Lowest energy at 10 flux quanta per cell in a hexagonal lattice with plane group p31m

A spinless charge in the infinite plane has H = (−i∇ − A)² + V, with

V = −0.1 C₁ + 0.1 C₂ + 0.05 C₃
C₁ = cos(2x − y) + cos(x − 2y) + cos(x + y)
C₂ = sin(2x − y) − sin(x − 2y) − sin(x + y)
C₃ = cos(3x − 2y) + cos(3x − y) + cos(2x − 3y) + cos(2x + y) + cos(x − 3y) + cos(x + 2y)

The coordinates are the phases bᵢ·r of the cell's reciprocal basis, so ∇² = ∂x² + ∂x∂y + ∂y², with energies in units of ħ²b₁²/2m. Reciprocal vectors G = (h, j) have integer entries, and |G|² = h² + hj + j². Lengths are in units of 1/b₁. The field B = curl A is uniform, and B times the cell's area is 2π × 10. Bound the bottom E₀ of the spectrum.

Bounds are rounded outwards (lower ones down, upper ones up) unless marked ≈, and the factors exp(−X/2) and √(1 − exp(−X)) below are rounded up. Percentages come from the printed numbers.

The cell's area is 4π²/√0.75, so B ≈ 1.3783222, and without V the Landau levels are (2n + 1)B. Term by term V ≥ −(0.1×3 + 0.1×3 + 0.05×6) = −0.9, and subdividing the cell proves V ≥ v = −0.451. Hence E₀ ≥ B + v ≥ 0.927. By the diamagnetic inequality, E₀ is also at least its value with no field, which plane waves put above −0.011. To mix the two, let K = (−i∇ − A)² ≥ B and write H = 0.9K + (0.1K + V). The bracket is at least the bottom of −0.1∇² + V, which plane waves put above −0.100. So E₀ ≥ 0.9B − 0.100 ≥ 1.140, better than either.

Let P project on the lowest Landau level. It turns a wave exp(iG·r) into exp(−X/2) times a unitary, with X = |G|²/2B. These are the waves of V and V²:

wave | G² | sum of coefficients' sizes ≤ | X | exp(−X/2) ≤
C₁ | 3 | 3 | 1.088 | 0.581
C₂ | 3 | 3 | 1.088 | 0.581
C₃ | 7 | 6 | 2.54 | 0.281
C₄ = cos x + cos y + cos(x − y) | 1 | 3 | 0.363 | 0.835
C₅ = cos 2x + cos 2y + cos(2x − 2y) | 4 | 3 | 1.45 | 0.485
C₆ = sin(3x − 2y) + sin(3x − y) − sin(2x − 3y) − sin(2x + y) − sin(x − 3y) − sin(x + 2y) | 7 | 6 | 2.54 | 0.281
C₇ = cos 3x + cos 3y + cos(3x − 3y) | 9 | 3 | 3.26 | 0.196
C₈ = cos(4x − 2y) + cos(2x − 4y) + cos(2x + 2y) | 12 | 3 | 4.35 | 0.114
C₉ = sin(4x − 2y) − sin(2x − 4y) − sin(2x + 2y) | 12 | 3 | 4.35 | 0.114
C₁₀ = cos(4x − 3y) + cos(4x − y) + cos(3x − 4y) + cos(3x + y) + cos(x − 4y) + cos(x + 3y) | 13 | 6 | 4.72 | 0.095
C₁₁ = sin(4x − 3y) + sin(4x − y) − sin(3x − 4y) − sin(3x + y) − sin(x − 4y) − sin(x + 3y) | 13 | 6 | 4.72 | 0.095
C₁₂ = cos 4x + cos 4y + cos(4x − 4y) | 16 | 3 | 5.804 | 0.055
C₁₃ = cos(5x − 3y) + cos(5x − 2y) + cos(3x − 5y) + cos(3x + 2y) + cos(2x − 5y) + cos(2x + 3y) | 19 | 6 | 6.89 | 0.032
C₁₄ = sin(5x − 3y) + sin(5x − 2y) − sin(3x − 5y) − sin(3x + 2y) − sin(2x − 5y) − sin(2x + 3y) | 19 | 6 | 6.89 | 0.032
C₁₅ = cos(5x − 4y) + cos(5x − y) + cos(4x − 5y) + cos(4x + y) + cos(x − 5y) + cos(x + 4y) | 21 | 6 | 7.62 | 0.023
C₁₆ = cos 5x + cos 5y + cos(5x − 5y) | 25 | 3 | 9.07 | 0.011
C₁₇ = cos(6x − 3y) + cos(3x − 6y) + cos(3x + 3y) | 27 | 3 | 9.79 | 0.008
C₁₈ = cos(6x − 4y) + cos(6x − 2y) + cos(4x − 6y) + cos(4x + 2y) + cos(2x − 6y) + cos(2x + 4y) | 28 | 6 | 10.2 | 0.007

So ‖PVP‖ ≤ 0.3×0.581 + 0.3×0.581 + 0.3×0.281 = 0.4329. Each wave leaks out of the level with amplitude √(1 − exp(−X)), so the squared coupling to higher levels is at most (0.3×0.815 + 0.3×0.815 + 0.3×0.96)² ≤ 0.604. It's also at most ‖PV²P‖, and
V² = 0.0375 + 0.0025 C₁ + 0.02 C₂ − 0.0025 C₃ − 0.0075 C₄ − 0.01 C₅ − 0.005 C₆ + 0.02 C₇ + 0.0025 C₈ − 0.01 C₉ − 0.005 C₁₀ − 0.005 C₁₁ − 0.0075 C₁₂ − 0.005 C₁₃ + 0.005 C₁₄ + 0.0025 C₁₅ + 0.0025 C₁₆ + 0.0025 C₁₇ + 0.00125 C₁₈
makes that at most 0.0375 + 0.0075×0.581 + 0.06×0.581 + 0.015×0.281 + 0.0225×0.835 + 0.03×0.485 + 0.03×0.281 + 0.06×0.196 + 0.0075×0.114 + 0.03×0.114 + 0.03×0.095 + 0.03×0.095 + 0.0225×0.055 + 0.03×0.032 + 0.03×0.032 + 0.015×0.023 + 0.0075×0.011 + 0.0075×0.008 + 0.0075×0.007 ≤ 0.149. The two blocks of H are at least B − 0.4329 ≥ 0.9454 and 3B + v ≥ 3.6839. The 2×2 matrix with that diagonal and squared coupling 0.149 gives E₀ ≥ 0.892, which is no improvement. From above, the level's Gaussian state damps each wave by exp(−X). Centred at (2/3, 4/3)π, where C₁ ≈ 3.00, C₂ ≈ 0 and C₃ ≈ −3.00, it gives E₀ ≤ 1.266.

The unitaries for (1, 0) and (0, 1) commute up to exp(±2πi × 1/10), so they reduce to 10×10 clock and shift matrices, times phases exp(iθ₁) and exp(iθ₂). Now let P keep N levels. At each θ, Ritz's method gives an upper bound. Any E < (2N + 1)B + v is a lower one if no eigenvalue falls below it on subtracting [PV²P − (PVP)²]/[(2N + 1)B + v − E] (Schur). The best state's energy is stationary in θ, so a grid of half-spacing δ misses it by at most ½Σ|V(G)|(|h| + |j|)²δ² ≈ 4.06δ², an allowance that the lower bounds include.

N | (2N + 1)B + v | E₀ ≥ | E₀ ≤ | width/(B − E₀) | allowance for θ | time
1 | 3.68 | 1.230 | 1.243 | 9.1% | 0.00014 | 0.8 s
2 | 6.44 | 1.2350 | 1.2387 | 2.6% | 1.5×10⁻⁵ | 1.5 s
4 | 11.95 | 1.23597 | 1.23638 | 0.29% | 1.5×10⁻⁵ | 4.3 s
8 | 22.98 | 1.236014 | 1.236032 | 0.013% | 1.5×10⁻⁵ | 14 s

So 1.236014 ≤ E₀ ≤ 1.236032, and the lattice lowers the energy by between 0.142290 and 0.142309. The lowest level's upper bound alone finds 95% of the proved 0.142290. At other fields:

flux quanta | B | E₀ | B − E₀
0 | 0 | [−0.011, −0.010] | [0.010, 0.011]
5 | 0.6892 | [0.601, 0.602] | [0.087, 0.089]
10 | 1.3783222 | [1.236014, 1.236032] | [0.142290, 0.142309]
20 | 2.7566 | [2.530, 2.532] | [0.224, 0.227]